Casimir inequalities for a spin-(½, 3/2, 1) Heisenberg strip with three sites and three squares per cell

Each cell n ∈ ℤ has spins aₙ, bₙ and cₙ of lengths ½, 3/2 and 1 (ħ = 1), and

H = Σₙ [aₙ·bₙ + aₙ·cₙ + bₙ·bₙ₊₁ + bₙ·cₙ₊₁ + cₙ·bₙ₊₁].

Bound the ground-state energy per cell, e, in exact rationals by adding angular momenta.

Bounds and percentage ranges are rounded outwards (lower ends down, upper ends up), but a fraction's decimal after ≈ is rounded to the nearest. The gap and percentages come from the printed bounds.

Averaged over n, let x = ⟨aₙ·bₙ⟩, y = ⟨aₙ·cₙ⟩, z = ⟨bₙ·bₙ₊₁⟩ and u = ⟨bₙ·cₙ₊₁ + cₙ·bₙ₊₁⟩/2, so that e = x + y + z + 2u. A block here is two groups of spins, with one coupling inside each and one between them. The pairs in a group of total length A add up to [A(A + 1) − Σs(s + 1)]/2, and groups of lengths A ≥ B have a scalar product in [−B(A + 1), AB]. A block's lowest level, averaged over its images under the lattice's symmetries, is a linear inequality on the means, and a linear program combines these.

Single bonds give x ≥ −5/4, y ≥ −1, z ≥ −15/4 and u ≥ −5/2, so e ≥ −5/4 − 1 − 15/4 − 5 = −11.

Blocks of three spins:
- a₁·(b₁ + c₁) ≥ −½×(5/2 + 1), so x + y ≥ −7/4 (the last optimum had −9/4).
- b₂·(b₁ + b₃) ≥ −3/2×(3 + 1), so z ≥ −3 (was −15/4).
- c₂·(b₁ + b₃) ≥ −1×(3 + 1), so u ≥ −2 (was −5/2).
Then e = (x + y) + z + 2u ≥ −7/4 − 3 − 4 = −35/4 = −8.75. An optimal point is x = −5/4, y = −1/2, z = −3, u = −2.

Blocks of four spins:
- b₂·(b₁ + c₁ + b₃) ≥ −3/2×(4 + 1), so 2z + u ≥ −15/2 (was −8).
Then e = (x + y) + (1/2)(2z + u) + (3/2)u ≥ −7/4 − 15/4 − 3 = −17/2 = −8.5. An optimal point is x = −5/4, y = −1/2, z = −11/4, u = −2.

Blocks of up to five spins:
- b₂·(c₁ + a₂ + b₃ + c₃) ≥ −3/2×(4 + 1), so x + z + 2u ≥ −15/2 (was −8).
- c₂·(b₁ + a₂ + b₃) ≥ −1×(7/2 + 1), so y + 2u ≥ −9/2.
- b₂·(b₁ + c₁ + b₃ + c₃) ≥ −3/2×(5 + 1), so z + u ≥ −9/2 (was −19/4).
Then e = (2/3)(x + y) + (1/3)(x + z + 2u) + (1/3)(y + 2u) + (2/3)(z + u) ≥ −7/6 − 5/2 − 3/2 − 3 = −49/6 ≈ −8.1667. An optimal point is x = −13/12, y = −2/3, z = −31/12, u = −23/12.

Blocks of six spins:
- b₂·(b₁ + c₁ + a₂ + b₃ + c₃) ≥ −3/2×(11/2 + 1), so x + 2z + 2u ≥ −39/4 (was −121/12).
Then e = (1/2)(x + y) + (1/2)(x + 2z + 2u) + (1/2)(y + 2u) ≥ −7/8 − 39/8 − 9/4 = −8. An optimal point is x = −3/4, y = −1, z = −11/4, u = −7/4.

All two-group blocks of up to six among nine consecutive spins (ordered a₁, b₁, c₁, a₂, …), with 18 unknowns, stay at −8.

From above, take products of blocks in which two groups at full length are coupled to their least total spin. The projection theorem gives the moments, and a bond between blocks has their product. Periods of 1, 2 and 3 cells were searched.
- Single spins, repeated every two cells: point a₁, b₂, c₂ up and b₁, c₁, a₂ down. Then x = −3/4, y = −1/2, z = −9/4 and u = −3/2, so e ≤ −13/2 = −6.5.
- Pairs: nothing lower was found.
- Up to five spins: nothing lower was found.

Numerically, weighted clusters of 8 spins certify e ≥ −7.824 (0.3 s for the best cluster tried), and a matrix-product state of bond dimension 32 certifies e ≤ −7.523 (2 s). The gap between the rational bounds −8 and −13/2 is 1.50, about 20% of |e| ≈ 7.523. By the numerical bounds, the rational lower bound's own error is 11 to 32% of that gap.

The matrix-product state has x = −0.911, y = −0.687, z = −2.463 and u = −1.731 (uncertified). Its excess over −8, which includes its own error, is the sum of each inequality's slack times its multiplier:

inequality | slack | multiplier | product
x + y ≥ −7/4 | 0.152 | 1/2 | 0.076
x + 2z + 2u ≥ −39/4 | 0.451 | 1/2 | 0.226
y + 2u ≥ −9/2 | 0.351 | 1/2 | 0.176

These products, from the rounded means, add up to 0.478.

With coupling J on the u bonds, e = x + y + z + 2Ju. The inequalities above give:

J | optimal x, y, z, u | e ≥
0 to 1/2 | −3/4, −1, −3, −3/2 | −19/4 − 3J
1/2 to 1 | −3/4, −1, −11/4, −7/4 | −9/2 − (7/2)J
1 to 4 | −5/4, −1/2, −9/4, −2 | −4 − 4J